Weighted clusters for the mixed-field Ising antiferromagnet on the doubled hexagonal close-packed lattice, J = (1, 1, 1), g = 12, h = 3

Spins 1/2 with Pauli matrices X, Y, Z sit on the infinite doubled hexagonal close-packed lattice (two copies, or layers, joined site by site). Its 3D cell has four sites (A1 to A4), and A1(1,0,0) is A1 shifted by (1,0,0) cells. Each cell's 26 bonds form three symmetry classes:
class 1, J₁ = 1: A1–A1(1,0,0), A1–A1(0,1,0), A1–A1(1,1,0), A2–A2(1,0,0), A2–A2(0,1,0), A2–A2(1,1,0), A3–A3(1,0,0), A3–A3(0,1,0), A3–A3(1,1,0), A4–A4(1,0,0), A4–A4(0,1,0), A4–A4(1,1,0) (in a layer, making sheets)
class 2, J₂ = 1: A1–A3, A1–A3(−1,0,0), A1–A3(0,1,0), A1–A3(0,0,−1), A1–A3(−1,0,−1), A1–A3(0,1,−1), A2–A4, A2–A4(−1,0,0), A2–A4(0,1,0), A2–A4(0,0,−1), A2–A4(−1,0,−1), A2–A4(0,1,−1) (in a layer, making separate nets)
class 3, J₃ = 1: A1–A2, A3–A4 (rungs, making dimers)
H = Σ J ZᵢZⱼ − h Σ Xᵢ − g Σ Zᵢ counts each bond once, with g = 12 and h = 3. Bound the ground-state energy per site, e.

Bounds are rounded outwards (lower ones down, upper ones up). Unless stated otherwise, gaps and percentages come from the printed numbers.

Let z₁, z₂, z₃ be the means of ⟨ZZ⟩ over each class, x that of ⟨X⟩ over the sites and m that of ⟨Z⟩ over the sites. Then e = 3z₁ + 3z₂ + 0.5 z₃ − 3x − 12m. A site's X term anticommutes with its half of its bonds plus its Z term, of norm 18.5. Their squares add, so e ≥ −√(3² + 18.5²) ≥ −18.7417.

Any state bounds e from above. These repeat a unit along the given cell vectors, perhaps with commuting or disjoint gates on top, so that interval arithmetic can evaluate them on the infinite lattice.
optimized unit | repeated by | e ≤
four unentangled spins | (1,0,0) (0,1,0) (0,0,1) | −7.3574
four spins with 26 commuting gates exp(−iθSᶻSᶻ), one a bond, in local axes | (1,0,0) (0,1,0) (0,0,1) | −7.4271
one 16-site cluster | (2,2,0) (1,0,1) (1,0,−1) | −7.3952
one 16-site cluster joined by four 4-site gates | (2,2,0) (1,0,1) (1,0,−1) | −7.4166

For Anderson's cluster bound, spread one cell's total couplings, 12 for z₁, 12 for z₂, 2 for z₃, −12 for x and −48 for m, over the matching terms in a cluster, to make an operator W. Averaged over its symmetry copies, ⟨W⟩ = 4e in the ground state, so e ≥ λ/4 for its lowest eigenvalue λ. The weights can be tuned, and other terms added with weights that cancel over equivalent places, since neither changes that average. These are five of 37 clusters tried with tuned weights, each the best trade-off of bound and simplicity in its size range, except IV, picked as a weaker contrast:
I, a class-1 triangle with three of its 26 neighbours: A1, A1(1,0,0), A1(0,−1,0), A2(1,0,0), A3, A3(0,0,−1)
II, a class-2 bond with six of its 20 neighbours: A1, A3, A2, A4, A1(1,0,0), A1(0,−1,0), A3(−1,0,0), A3(0,1,0)
III, a tetrahedron with seven of its 29 neighbours: A1, A3, A3(−1,0,0), A3(0,1,0), A2, A1(1,0,0), A1(−1,0,0), A1(0,1,0), A1(0,−1,0), A1(1,1,0), A1(−1,−1,0)
IV, A1 with six of its 13 neighbours and four further sites: A1, A3, A3(−1,0,0), A3(0,1,0), A3(0,0,−1), A3(−1,0,−1), A3(0,1,−1), A1(0,0,1), A1(0,0,−1), A2(0,0,1), A2(0,0,−1)
V, a tetrahedron with eight of its 29 neighbours: A1, A3, A3(−1,0,0), A3(0,1,0), A1(0,0,1), A2, A1(1,0,0), A1(−1,0,0), A1(0,1,0), A1(0,−1,0), A1(1,1,0), A1(−1,−1,0)

The table has certified lower bounds on e, with the number of free weights in brackets. The gap is from a row's best bound to the best trial state's energy, relative to that energy's magnitude, 7.4271.
cluster | sites | bonds by class | equal weights | tuned weights | added pair terms | added three-site terms | gap | seconds
I | 6 | 3+6+1 | −9.0750 | −7.6033 (8) | −7.5959 (20) | −7.5958 (48) | 2.3% | 0.4
II | 8 | 6+6+2 | −9.1661 | −7.5805 (7) | −7.5384 (26) | −7.5352 (100) | 1.5% | 3
III | 11 | 15+9+1 | −9.3827 | −7.5220 (10) | −7.5104 (30) | −7.5095 (138) | 1.1% | 49
IV | 11 | 6+12+2 | −8.1974 | −7.6178 (7) | −7.6099 (27) | −7.6071 (79) | 2.4% | 25
V | 12 | 15+12+1 | −9.2222 | −7.5152 (13) | −7.4991 (40) | not run | 0.97% | 28
On V, tuned weights close 95% of the gap from −9.2222 and added pair terms 0.90%. The 8 sites of II beat the 11 of IV by 0.0719.

Number the sites of III from 1 to 11. Each row's terms share its weight evenly.
for | terms | equal weight | mean in a ground state of that W | tuned weight
z₁ | 1–6, 1–7, 1–8, 1–9, 1–10, 1–11 | 4.8 | −0.892 | 8.9
z₁ | 2–3, 2–4, 3–4 | 2.4 | 0.701 | 2
z₁ | 6–9, 7–11, 8–10 | 2.4 | 0.831 | 0.7
z₁ | 6–10, 7–8, 9–11 | 2.4 | 0.830 | 0.4
z₂ | 1–2, 1–3, 1–4 | 4 | −0.827 | 8.9
z₂ | 2–6, 2–9, 3–7, 3–11, 4–8, 4–10 | 8 | 0.762 | 3.1
z₃ | 1–5 | 2 | −0.962 | 2
x | 1 | −12/11 | 0.211 | −8.1
x | 2, 3, 4 | −36/11 | 0.530 | −2.6
x | 5 | −12/11 | 0.171 | −0.2
x | 6, 7, 8, 9, 10, 11 | −72/11 | 0.405 | −1.1
m | 1 | −48/11 | −0.976 | −21.5
m | 2, 3, 4 | −144/11 | 0.844 | −13.8
m | 5 | −48/11 | 0.985 | −1.7
m | 6, 7, 8, 9, 10, 11 | −288/11 | 0.913 | −11
Equal weights let m be −0.976 on site 1 but 0.985 on the equivalent site 5. Tuning gives these two terms the weights −22 and −1.7, and both means become 0.641 in a mixture of the tuned W's lowest states. With these rounded weights, interval Cholesky factorization proves W ≥ −30.0892, so e ≥ −7.5223. The table's −7.5220 comes from a separate certificate, with the weights tuned to seven decimals.

That optimum still tells apart operators that the lattice makes equivalent. Added terms equalize the sets (a) and (b) in turn, each the best of up to four tried, using seven of the 20 further free weights.
set | added terms | mean just before its turn | weight
(a) | Y₁Y₆, Y₁Y₈, Y₁Y₁₀, Y₁Y₇, Y₁Y₉, Y₁Y₁₁ | 0.061 | −1.8
(a) | Y₂Y₄, Y₂Y₃, Y₃Y₄ | 0.080 | 1.42
(a) | Y₈Y₁₀, Y₆Y₉, Y₇Y₁₁ | 0.115 | 0.5
(a) | Y₆Y₁₀, Y₇Y₈, Y₉Y₁₁ | 0.073 | −0.12
(b) | X₁Z₆, X₁Z₇, X₁Z₈, X₁Z₉, X₁Z₁₀, X₁Z₁₁ | 0.495 | 2.71
(b) | Z₁X₆, Z₁X₇, Z₁X₈, Z₁X₉, Z₁X₁₀, Z₁X₁₁ | 0.493 | 0.56
(b) | X₂Z₃, X₂Z₄, Z₂X₃, X₃Z₄, Z₂X₄, Z₃X₄ | 0.492 | −2.81
(b) | X₆Z₉, X₇Z₁₁, X₈Z₁₀, Z₆X₉, Z₈X₁₀, Z₇X₁₁ | 0.490 | −0.78
(b) | X₆Z₁₀, X₇Z₈, Z₇X₈, X₉Z₁₁, Z₆X₁₀, Z₉X₁₁ | 0.502 | 0.32
The 15 earlier weights are now 9.57, 1.76, 0.47, 0.2, 10.26, 1.74, 2, −10.38, −0.46, −0.14, −1.02, −23.98, −11.13, −1.61, −11.28. With this rounding, W ≥ −30.0532, so e ≥ −7.5133, a gain of 0.009. With unrounded weights, the two steps bring 77% and 23% of the gain. The table's −7.5104 comes from a separate certificate, with all 30 free weights tuned to seven decimals.

The best lower bound is the table's entry for V with added pair terms, whose certificate isn't printed. So −7.4991 ≤ e ≤ −7.4271, which is 0.0697 to 0.1417 below the unentangled state's −7.3574.
uncertified mean | optimum of cluster V | best trial state | difference × coefficient in e
z₁ | 0.3820 | 0.4395 | 0.1725
z₂ | 0.3723 | 0.4395 | 0.2016
z₃ | 0.3696 | 0.4599 | 0.0452
x | 0.7094 | 0.7187 | −0.0279
m | 0.6515 | 0.6782 | −0.3204
The last column adds up to 0.0710, which differs from cluster V's gap of 0.0720 owing to rounding.

Retuning cluster III, without added terms, at other values of g gives these bounds, beside some of its uncertified means:
g | e ≥ | m
6 | −4.6720 | 0.32
8 | −5.4094 | 0.42
10 | −6.3554 | 0.53
14 | −8.9178 | 0.75
16 | −10.5137 | 0.84
20 | −14.0857 | 0.93
Used as a trial state at another g, the original ground state has energy e + (−m)(g − 12), which can't be below that row's bound. Since e ≤ −7.4271, g = 14 gives m ≤ (−8.9178 + 7.4271)/(−2) ≤ 0.746 and g = 10 gives m ≥ (−6.3554 + 7.4271)/2 ≥ 0.535.